Grand potential of free fermions on the trilayer square lattice with two types of bond at T = 1

The infinite trilayer square lattice has sites A, B and C in each cell (r₁,r₂). With a bare letter meaning cell 0, the bonds of type 1 are the translates of A–A(1,0), A–A(0,1), B–B(1,0), B–B(0,1), C–C(1,0) and C–C(0,1); those of type 2 are the translates of A–B and B–C. Spinless fermions hop with the one-particle matrix h, whose elements are −2 on type 1 and −1 on type 2, at zero chemical potential. With Boltzmann's constant 1, bound W = −T ln 2 − Ω, where Ω is the grand potential per site.

Bounds are rounded outwards (lower ones down, upper ones up), and the gaps between them come from the printed numbers.

Over h's eigenvalues ε, Ω = ⟨ε⟩/2 − T⟨ln 2cosh(ε/2T)⟩. So W is the mean of g(x) = ln cosh((1/2)√x) over the spectrum of x = h². As a sum of T ln(1 + x/ν²) over Matsubara frequencies ν, g has derivatives of alternating sign. The absolute entries of h map the site weights (2, 3, 2) to (19, 28, 19), at most 19/2 times as much, so x ≤ 361/4.

Summing the squares in a row of hᵏ gives the diagonal of h²ᵏ.
At A and C, h²: 4×2² + 1² = 17; h⁴: 17² + 4×8² + 8×4² + 1² = 674; h⁶: 4×78² + 50² + 12×24² + 4×12² + 4×8² + 4×6² = 34724; h⁸: 674² + 4×432² + 4×304² + 4×280² + 98² + 12×96² + 8×64² + 4×48² + 4×32² + 4×24² + 4×16² = 2053640.
At B, h²: 4×2² + 2×1² = 18; h⁴: 18² + 4×8² + 12×4² = 772; h⁶: 4×84² + 2×50² + 16×24² + 8×12² + 4×8² = 43848; h⁸: 772² + 4×480² + 12×304² + 20×96² + 8×64² + 8×32² + 4×16² = 2852880.

For k = 0, 1, …, the moments mₖ = ⟨xᵏ⟩ begin 1, 52/3, 2120/3, 113296/3, 6960160/3, 465842752/3, 33013702784/3, 811796226816. The means of (361/4 − x)xᵏ begin 875/12, 2573/3, 78034/3, 1088268, 54103896, 9028605584/3.

A Gauss, Radau or Lobatto rule replaces the spectrum by a few weighted nodes with the same moments up to order K, fixing none, one or both ends of x's range as nodes. The others are the roots of a polynomial that is orthogonal under the weight which vanishes at those ends. The rule integrates a Hermite interpolant of g, whose remainder has one sign, so rules with a node at 0 give lower bounds and the others upper bounds.
K = 1: Lobatto gives (875/1083) g(0) + (208/1083) g(361/4), so W ≥ 0.779.
   Gauss gives g(52/3), so W ≤ 1.404.
K = 2: Radau gives (457/795) g(0) + (338/795) g(530/13), so W ≥ 1.063.
   Radau gives 0.9290 g(11.76) + 0.07098 g(361/4) ≈ 0.979 + 0.288, so W ≤ 1.267.
K = 3: Lobatto gives 0.4946 g(0) + 0.4719 g(30.33) + 0.03347 g(361/4) ≈ 0 + 0.974 + 0.136, so W ≥ 1.110.
   Gauss, from the roots of 457x² − 28706x + 174624, gives 0.7863 g(6.825) + 0.2137 g(55.99) ≈ 0.538 + 0.652, so W ≤ 1.190.
K = 4: Radau, from the roots of 5457x² − 475550x + 7498264, gives 0.4150 g(0) + 0.47060 g(20.671) + 0.11442 g(66.474) ≈ 0 + 0.7486 + 0.3872, so W ≥ 1.135.
   Radau, from the roots of x² − 49.130x + 221.16, gives 0.7078 g(5.013) + 0.2728 g(44.12) + 0.019386 g(361/4) ≈ 0.3734 + 0.7173 + 0.0786, so W ≤ 1.170.
K = 5: Lobatto, from the roots of x² − 70.47155x + 868.3921, gives 0.3686 g(0) + 0.454503 g(15.9182) + 0.164265 g(54.5533) + 0.01260 g(361/4) ≈ 0 + 0.59998 + 0.49287 + 0.05112, so W ≥ 1.143.
   Gauss, from the roots of 166697x³ − 18345974x² + 468949736x − 1459341568, gives 0.6270 g(3.603) + 0.3054 g(33.14) + 0.06756 g(73.31) ≈ 0.2480 + 0.6683 + 0.2424, so W ≤ 1.159.

Gaps are relative to the last row's midpoint, W ≈ 1.15, and some odd K are skipped.
K | W ≥ | W ≤ | gap/W
6 | 1.1485 | 1.1553 | 0.59%
7 | 1.1501 | 1.1533 | 0.28%
8 | 1.1510 | 1.1526 | 0.14%
10 | 1.15161 | 1.15194 | 0.029%
12 | 1.151734 | 1.151809 | 0.0065%
14 | 1.151761 | 1.151780 | 0.0017%
16 | 1.1517681 | 1.1517724 | 0.00037%
18 | 1.1517696 | 1.1517707 | 9.6×10⁻⁵%
These rules and 20 exact moments took 0.2 s. The high-temperature series begins 13/6 − 265/72 + 7081/540 − 739517/12096 ≈ −49.54, with growing terms. At K = 8, knowing only x ≤ 361/2 gives W ≤ 1.1530, and having no ceiling W ≤ 1.1533, which multiply the gap by 1.3 and 1.4.

Now reverse the hopping's sign on the A–A(0,1) bonds.
At A, h²: 4×2² + 1² = 17; h⁴: 17² + 4×8² + 6×4² + 1² = 642; h⁶: 2×78² + 2×74² + 34² + 8×24² + 2×12² + 4×8² + 2×6² + 2×4² + 2×2² = 29540.
At B, h²: 4×2² + 2×1² = 18; h⁴: 18² + 4×8² + 10×4² = 740; h⁶: 2×84² + 2×80² + 50² + 34² + 12×24² + 6×12² + 4×8² + 2×4² = 38632.
At C, h²: 4×2² + 1² = 17; h⁴: 17² + 4×8² + 8×4² + 1² = 674; h⁶: 4×78² + 50² + 12×24² + 4×12² + 4×8² + 2×6² + 2×2² = 34660.
The moments become 1, 52/3, 2056/3, 102832/3, 5810720/3, 118333504, …, first differing at m₂. With the same K for both models, it takes K = 9 to prove that this lowers Ω, by W ≥ 1.15254 against the old bound, W ≤ 1.15209.